Order of two Bloch levels at k = (1/2, 0, −1/2) in a monoclinic lattice with space group P2₁

A particle in the infinite continuum has H = −∇² + V, with

V = 0.2 C₁ + 0.2 C₂ + 0.3 C₃ − 0.2 C₄
C₁ = cos x
C₂ = cos(x − z)
C₃ = sin x sin y
C₄ = cos y sin z

The coordinates are the phases bᵢ·r of the cell's reciprocal basis, so ∇² = ∂x² + 0.5∂x∂z + 1.25∂y² + 1.5∂z², with energies in units of ħ²b₁²/2m. Reciprocal vectors G = (h, j, l) have integer entries, and |G|² = h² + 0.5hl + 1.25j² + 1.5l².

At Bloch vector k = (1/2, 0, −1/2), sector A is odd under (x, y, z) → (−x, y + π, −z). Sector B is even under (−x, y + π, −z). Bound their lowest levels, E_A and E_B, and Δ = E_B − E_A.

Bounds are rounded outwards (lower ones down, upper ones up). Percentages, and bounds on Δ for this V, come from the printed numbers.

Term by term V ≥ −(0.2×1 + 0.2×1 + 0.3×1 + 0.2×1) = −0.9, and subdividing the cell proves V ≥ v = −0.618.

Sector A has symmetrized waves of kinetic energy 0.5, 0.75, 1.75, …, of which 14 are needed.

function | kinetic energy t | mean square
f₁ = sin(x/2 − z/2) | 0.5 | 1/2
f₂ = sin(x/2 + z/2) | 0.75 | 1/2
f₃ = cos(x/2 − z/2) cos y | 1.75 | 1/4
f₄ = cos(x/2 − z/2) sin y | 1.75 | 1/4
f₅ = cos(x/2 + z/2) cos y | 2 | 1/4
f₆ = cos(x/2 + z/2) sin y | 2 | 1/4
f₇ = sin(3x/2 − z/2) | 2.25 | 1/2
f₈ = sin(3x/2 + z/2) | 3 | 1/2
f₉ = sin(x/2 − 3z/2) | 3.25 | 1/2
f₁₀ = cos(3x/2 − z/2) sin y | 3.5 | 1/4
f₁₁ = cos(3x/2 + z/2) sin y | 4.25 | 1/4
f₁₂ = sin(3x/2 − 3z/2) | 4.5 | 1/2
f₁₃ = cos(x/2 − 3z/2) cos y | 4.5 | 1/4
f₁₄ = cos(x/2 + 3z/2) cos y | 5.25 | 1/4

C₁f₁ = −(1/2) f₂ + (1/2) f₇
C₂f₁ = −(1/2) f₁ + (1/2) f₁₂
C₃f₁ = (1/2) f₆ − (1/2) f₁₀
C₄f₁ = −(1/2) f₅ + (1/2) f₁₃
Vf₁ = −0.1 f₁ − 0.1 f₂ + 0.1 f₅ + 0.15 f₆ + 0.1 f₇ − 0.15 f₁₀ + 0.1 f₁₂ − 0.1 f₁₃
C₁f₂ = −(1/2) f₁ + (1/2) f₈
C₂f₂ = (1/2) f₇ − (1/2) f₉
C₃f₂ = (1/2) f₄ − (1/2) f₁₁
C₄f₂ = (1/2) f₃ − (1/2) f₁₄
Vf₂ = −0.1 f₁ − 0.1 f₃ + 0.15 f₄ + 0.1 f₇ + 0.1 f₈ − 0.1 f₉ − 0.15 f₁₁ + 0.1 f₁₄

So f₁ has energy θ = 0.5 − 0.1 = 0.4, and squared couplings (after normalization) w₂ = 0.1² = 0.01, w₅ = 0.1²/2 = 0.005, w₆ = 0.15²/2 = 0.01125, w₇ = 0.1² = 0.01, w₁₀ = 0.15²/2 = 0.01125, w₁₂ = 0.1² = 0.01 and w₁₃ = 0.1²/2 = 0.005. Orthogonal to f₁ and f₂, H ≥ t + v ≥ 1.75 − 0.618 = 1.132. So E = 0.336 is a lower bound if the Schur complement of H − E on f₁ and f₂ is nonnegative. Each other function lowers that by at most the product of its couplings over t + v − E, which leaves 1/2 × [[a, b], [b, c]], with
a = 0.064 − 0.01625/1.046 − 0.01/1.296 − 0.01125/2.546 − 0.015/3.546 ≥ 0.032
c = 0.414 − 0.01625/0.796 − 0.01/1.296 − 0.01/2.046 − 0.01/2.296 − 0.01125/3.296 − 0.005/4.296 ≥ 0.372
|b| = |−0.1 − 0.01/1.296| ≤ 0.1078
As a > 0 and ac ≥ b², E_A ≥ 0.336. From above, f₁ + u f₂ has energy (0.4 − 0.2 u + 0.75 u²)/(1 + u²), and u = 0.27 gives E_A ≤ 0.374.

Sector B starts at t = 0.5, 0.75, 1.75, …, of which 14 are needed.

function | t | mean square
g₁ = cos(x/2 − z/2) | 0.5 | 1/2
g₂ = cos(x/2 + z/2) | 0.75 | 1/2
g₃ = sin(x/2 − z/2) sin y | 1.75 | 1/4
g₄ = sin(x/2 − z/2) cos y | 1.75 | 1/4
g₅ = sin(x/2 + z/2) sin y | 2 | 1/4
g₆ = sin(x/2 + z/2) cos y | 2 | 1/4
g₇ = cos(3x/2 − z/2) | 2.25 | 1/2
g₈ = cos(3x/2 + z/2) | 3 | 1/2
g₉ = cos(x/2 − 3z/2) | 3.25 | 1/2
g₁₀ = sin(3x/2 − z/2) sin y | 3.5 | 1/4
g₁₁ = sin(3x/2 + z/2) sin y | 4.25 | 1/4
g₁₂ = cos(3x/2 − 3z/2) | 4.5 | 1/2
g₁₃ = sin(x/2 − 3z/2) cos y | 4.5 | 1/4
g₁₄ = sin(x/2 + 3z/2) cos y | 5.25 | 1/4

C₁g₁ = (1/2) g₂ + (1/2) g₇
C₂g₁ = (1/2) g₁ + (1/2) g₁₂
C₃g₁ = (1/2) g₅ + (1/2) g₁₀
C₄g₁ = (1/2) g₆ − (1/2) g₁₃
Vg₁ = 0.1 g₁ + 0.1 g₂ + 0.15 g₅ − 0.1 g₆ + 0.1 g₇ + 0.15 g₁₀ + 0.1 g₁₂ + 0.1 g₁₃
C₁g₂ = (1/2) g₁ + (1/2) g₈
C₂g₂ = (1/2) g₇ + (1/2) g₉
C₃g₂ = (1/2) g₃ + (1/2) g₁₁
C₄g₂ = −(1/2) g₄ + (1/2) g₁₄
Vg₂ = 0.1 g₁ + 0.15 g₃ + 0.1 g₄ + 0.1 g₇ + 0.1 g₈ + 0.1 g₉ + 0.15 g₁₁ − 0.1 g₁₄

Here θ = 0.5 + 0.1 = 0.6, and w₂ = 0.1² = 0.01, w₅ = 0.15²/2 = 0.01125, w₆ = 0.1²/2 = 0.005, w₇ = 0.1² = 0.01, w₁₀ = 0.15²/2 = 0.01125, w₁₂ = 0.1² = 0.01 and w₁₃ = 0.1²/2 = 0.005. Keeping g₁ and g₂, with E = 0.517 below 1.75 − 0.618:
a = 0.083 − 0.01625/0.865 − 0.01/1.115 − 0.01125/2.365 − 0.015/3.365 ≥ 0.046
c = 0.233 − 0.01625/0.615 − 0.01/1.115 − 0.01/1.865 − 0.01/2.115 − 0.01125/3.115 − 0.005/4.115 ≥ 0.1826
|b| = |0.1 − 0.01/1.115| ≤ 0.0911
As a > 0 and ac ≥ b², E_B ≥ 0.517. From above, g₁ + u g₂ has energy (0.6 + 0.2 u + 0.75 u²)/(1 + u²), and u = −0.5 gives E_B ≤ 0.550.

So far 0.143 ≤ Δ ≤ 0.214, which already puts A lower. Now let P project on a sector's n functions of least kinetic energy, listed above or not. Ritz's upper bound ignores the rest. Schur's lower bound keeps the couplings to them, but lowers V to −0.618 among them. Aronszajn's lowers W = V + 0.618 ≥ 0 to WP(PWP)⁻¹PW, and also bounds the second level, which Temple's inequality needs.

sector | n | Ritz (upper) | Schur | Aronszajn | Temple | (upper − best lower)/splitting | time
A | 1 | 0.40 | 0.09 | 0.11 | −18.61 | 160% | 4 ms
A | 4 | 0.373 | 0.337 | 0.340 | 0.218 | 18% | 5 ms
A | 9 | 0.3555 | 0.3460 | 0.3464 | 0.2829 | 5.0% | 4 ms
A | 21 | 0.347701 | 0.347633 | 0.347634 | 0.346616 | 0.037% | 7 ms
A | 48 | 0.3476421 | 0.3476392 | 0.3476392 | 0.3475694 | 0.0016% | 12 ms
B | 1 | 0.60 | 0.11 | 0.12 | no bound | 264% | 4 ms
B | 4 | 0.547 | 0.519 | 0.521 | 0.328 | 14% | 5 ms
B | 9 | 0.5361 | 0.5277 | 0.5279 | 0.4251 | 4.5% | 5 ms
B | 21 | 0.529189 | 0.529146 | 0.529146 | 0.527977 | 0.024% | 6 ms
B | 48 | 0.5291528 | 0.5291495 | 0.5291495 | 0.5290113 | 0.0018% | 12 ms

Hence 0.1815074 ≤ Δ ≤ 0.1815136, and A is lower. Among all the levels at this k (uncertified), E_A is band 1 and E_B is band 2.

First-order perturbation theory gives Δ = 0.2. Second order gives 0.4 − 0.01/0.25 − 0.01625/1.5 − 0.01/1.75 − 0.01125/3 − 0.015/4 ≈ 0.33595 for A, which is provably too low, by about 6.4% of |Δ|. For B it gives 0.6 − 0.01/0.25 − 0.01625/1.5 − 0.01/1.75 − 0.01125/3 − 0.015/4 ≈ 0.53595, which is provably too high, by about 3.7% of |Δ|.

With λV in place of V, second order predicts Δ ≈ 0.2 λ.

λ | predicted | certified Δ
−1 | −0.200 | [−0.182, −0.181]
0.25 | 0.0500 | [0.0496, 0.0497]
0.5 | 0.100 | [0.0971, 0.0972]
1 | 0.200 | [0.181, 0.182]
2 | 0.400 | [0.309, 0.310]
4 | 0.800 | [0.441, 0.442]